A rotating quantum dot: 5 electrons (4 up, 1 down) with angular momentum 12 at coupling 4

In the 2D continuum and in oscillator units, 5 electrons (4 up, 1 down) have H = Σ (pᵢ² + rᵢ²)/2 + Σ 4/rᵢⱼ, with ten pairs. Bound the lowest energy E with total angular momentum 12.

Final and intermediate bounds are rounded outwards (lower ones down, upper ones up), with their coefficients rounded in the safe direction. Gaps come from the printed bounds.

1. No repulsion. Angular momentum 12 takes at least 12 quanta, so E ≥ 12 + 5 = 17.

2. A tangent. 1/r is convex in r², so 1/r ≥ 3/(2d) − r²/(2d³) for any d > 0, which leaves a solvable oscillator. The sum of rᵢⱼ² is the particle number times the sum of squared distances from the centre of mass, so only the relative modes soften, to a frequency Ω. Here Ω² = 1 − 20/d³ and the constant is 60/d. The 12 quanta cost 1 each in the centre of mass and Ω < 1 otherwise, so with zero-point motion the oscillators give at least 1 + 16Ω. At and near the optimized d:
d = 3: Ω = √(1 − 20/3³) ≥ 0.5091 and E ≥ 1 + 16·0.5091 + 60/3 ≥ 29.145
d = 3.4: Ω = √(1 − 20/3.4³) ≥ 0.7008 and E ≥ 1 + 16·0.7008 + 60/3.4 ≥ 29.859
d = 4.2: Ω = √(1 − 20/4.2³) ≥ 0.8544 and E ≥ 1 + 16·0.8544 + 60/4.2 ≥ 28.956

3. A determinant. Fill the unit oscillator's orbitals, labelled by right and left circular quanta: (0,0) (1,0) (2,0) (3,0) for spin up; (6,0) for spin down. The pair distribution follows from the form factors ⟨a|e^(ik·r)|b⟩, quoted without e^(−x/2), where x = k²/2. Each mode contributes the Laguerre polynomial Lₙ(y) on the diagonal, and the squared modulus (m!/n!)y^(n−m)[Lₘ^(n−m)(y)]² between m < n quanta, with y = x/2. The squared form factors between different orbitals are x/2 for (0,0)(1,0); x²/8 for (0,0)(2,0); x³/48 for (0,0)(3,0); x − x²/2 + x³/16 for (1,0)(2,0); 3x²/8 − x³/8 + x⁴/96 for (1,0)(3,0); 3x/2 − 3x²/2 + x³/2 − x⁴/16 + x⁵/384 for (2,0)(3,0).
The diagonal form factors sum to 5 − 6x + 19x²/8 − 7x³/16 + 5x⁴/128 − x⁵/640 + x⁶/46080, whose square is 25 − 60x + 239x²/4 − 263x³/8 + 361x⁴/32 − 41x⁵/16 + 4561x⁶/11520 − 643x⁷/15360 + 2209x⁸/737280 − 13x⁹/92160 + 61x¹⁰/14745600 − x¹¹/14745600 + x¹²/2123366400.
Exchange removes the sum of all squared moduli, 4 + 3x²/2 − x³/2 + 11x⁴/96 − x⁵/96 + x⁶/2304 (spin up) and 1 − 6x + 51x²/4 − 145x³/12 + 195x⁴/32 − 1.8x⁵ + 949x⁶/2880 − 37x⁷/960 + 143x⁸/49152 − 31x⁹/221184 + 61x¹⁰/14745600 − x¹¹/14745600 + x¹²/2123366400 (spin down).
Halving the rest, Σ⟨e^(ik·rᵢⱼ)⟩ = (10 − 27x + 91x²/4 − 487x³/48 + 487x⁴/192 − 361x⁵/960 + 19x⁶/576 − 17x⁷/10240 + x⁸/23040 − x⁹/2211840)e^(−x). By Fourier transformation, xʲe^(−x) adds to ⟨rˢ⟩ the Gaussian's value times (−s/2)(1 − s/2)…(j − 1 − s/2).
In Σ⟨1/rᵢⱼ⟩ the powers of x count as 1, 1/2, 3/4, 15/8, … times √(π/2), which gives (10 − 27/2 + 273/16 − 2435/128 + 17045/1024 − 22743/2048 + 21945/4096 − 459459/262144 + 45045/131072 − 255255/8388608)·√(π/2) ≤ 5.0105.
Its centre of mass isn't in the ground state, so the determinant is kept whole, with the oscillator energy 17, half of it kinetic.

4. The upper bound. Stretching that state by t gives ⟨H⟩ ≤ 17/(2t²) + 17t²/2 + 20.042/t. At t = 1.25, E ≤ 34.755.

Result: 29.859 ≤ E ≤ 34.755. The gap is 27.6% of the trial energy's rise above step 1, 17.755.

The single tangent and the same determinant at other couplings, with gaps relative to the upper bound's rise above 17:
Coupling 0.8: 19.7685 ≤ 1 + 16·√(1 − 4/2.95³) + 12/2.95 ≤ E ≤ (17/2)(1.06² + 1/1.06²) + 4.0084/1.06 ≤ 20.8971, a gap of 29.0%
Coupling 2.4: 24.987 ≤ 1 + 16·√(1 − 12/3.2³) + 36/3.2 ≤ E ≤ (17/2)(1.16² + 1/1.16²) + 12.0252/1.16 ≤ 28.122, a gap of 28.2%
Coupling 6: 35.559 ≤ 1 + 16·√(1 − 30/3.6³) + 90/3.6 ≤ E ≤ (17/2)(1.36² + 1/1.36²) + 30.063/1.36 ≤ 42.423, a gap of 27.0%
Coupling 10: 45.99 ≤ 1 + 16·√(1 − 50/4.04³) + 150/4.04 ≤ E ≤ (17/2)(1.53² + 1/1.53²) + 50.105/1.53 ≤ 56.28, a gap of 26.2%
Coupling 20: 68.47 ≤ 1 + 16·√(1 − 100/4.84³) + 300/4.84 ≤ E ≤ (17/2)(1.86² + 1/1.86²) + 100.21/1.86 ≤ 85.74, a gap of 25.1%

Second case. 5 electrons (3 up, 2 down) have H = Σ (pᵢ² + rᵢ²)/2 + Σ 4/rᵢⱼ, with ten pairs.

1. No repulsion. As in the last case.

2. A tangent. As in the last case.

3. A determinant. Fill the unit oscillator's orbitals, labelled by right and left circular quanta: (0,0) (1,0) (2,0) for spin up; (4,0) (5,0) for spin down. The squared form factors between different orbitals are x/2 for (0,0)(1,0); x²/8 for (0,0)(2,0); x − x²/2 + x³/16 for (1,0)(2,0); 5x/2 − 5x² + 15x³/4 − 65x⁴/48 + 101x⁵/384 − 11x⁶/384 + x⁷/576 − x⁸/18432 + x⁹/1474560 for (4,0)(5,0).
The diagonal form factors sum to 5 − 6x + 17x²/8 − 7x³/24 + x⁴/64 − x⁵/3840, whose square is 25 − 60x + 229x²/4 − 341x³/12 + 523x⁴/64 − 183x⁵/128 + 1781x⁶/11520 − 157x⁷/15360 + 73x⁸/184320 − x⁹/122880 + x¹⁰/14745600.
Exchange removes the sum of all squared moduli, 3 + 3x²/4 − x³/8 + x⁴/64 (spin up) and 2 − 4x + 17x²/4 − 7x³/3 + 79x⁴/96 − 47x⁵/240 + 71x⁶/2304 − 7x⁷/2304 + 13x⁸/73728 − x⁹/184320 + x¹⁰/14745600 (spin down).
Halving the rest, Σ⟨e^(ik·rᵢⱼ)⟩ = (10 − 28x + 209x²/8 − 623x³/48 + 11x⁴/3 − 2369x⁵/3840 + 713x⁶/11520 − 331x⁷/92160 + 9x⁸/81920 − x⁹/737280)e^(−x).
In Σ⟨1/rᵢⱼ⟩ the powers of x count as 1, 1/2, 3/4, 15/8, … times √(π/2), which gives (10 − 14 + 627/32 − 3115/128 + 385/16 − 149247/8192 + 164703/16384 − 993993/262144 + 3648645/4194304 − 765765/8388608)·√(π/2) ≤ 5.1903.
Its centre of mass isn't in the ground state, so the determinant is kept whole, with the oscillator energy 17, half of it kinetic.

4. The upper bound. Stretching that state by t gives ⟨H⟩ ≤ 17/(2t²) + 17t²/2 + 20.762/t. At t = 1.26, E ≤ 35.327.

Result: 29.859 ≤ E ≤ 35.327. The gap is 29.8% of the trial energy's rise above step 1, 18.327.

The single tangent and the same determinant at other couplings, with gaps relative to the upper bound's rise above 17:
Coupling 0.8: 19.7685 ≤ 1 + 16·√(1 − 4/2.95³) + 12/2.95 ≤ E ≤ (17/2)(1.06² + 1/1.06²) + 4.15224/1.06 ≤ 21.0328, a gap of 31.4%
Coupling 2.4: 24.987 ≤ 1 + 16·√(1 − 12/3.2³) + 36/3.2 ≤ E ≤ (17/2)(1.17² + 1/1.17²) + 12.45672/1.17 ≤ 28.492, a gap of 30.5%
Coupling 6: 35.559 ≤ 1 + 16·√(1 − 30/3.6³) + 90/3.6 ≤ E ≤ (17/2)(1.37² + 1/1.37²) + 31.1418/1.37 ≤ 43.214, a gap of 29.2%
Coupling 10: 45.99 ≤ 1 + 16·√(1 − 50/4.04³) + 150/4.04 ≤ E ≤ (17/2)(1.55² + 1/1.55²) + 51.903/1.55 ≤ 57.45, a gap of 28.3%
Coupling 20: 68.47 ≤ 1 + 16·√(1 − 100/4.84³) + 300/4.84 ≤ E ≤ (17/2)(1.9² + 1/1.9²) + 103.806/1.9 ≤ 87.68, a gap of 27.2%

Those upper bounds use this case's own determinant. H doesn't involve spin, so every level of the more polarized first case also occurs here, and its upper bounds carry over. At coupling 4 that improves 35.327 to E ≤ 34.755.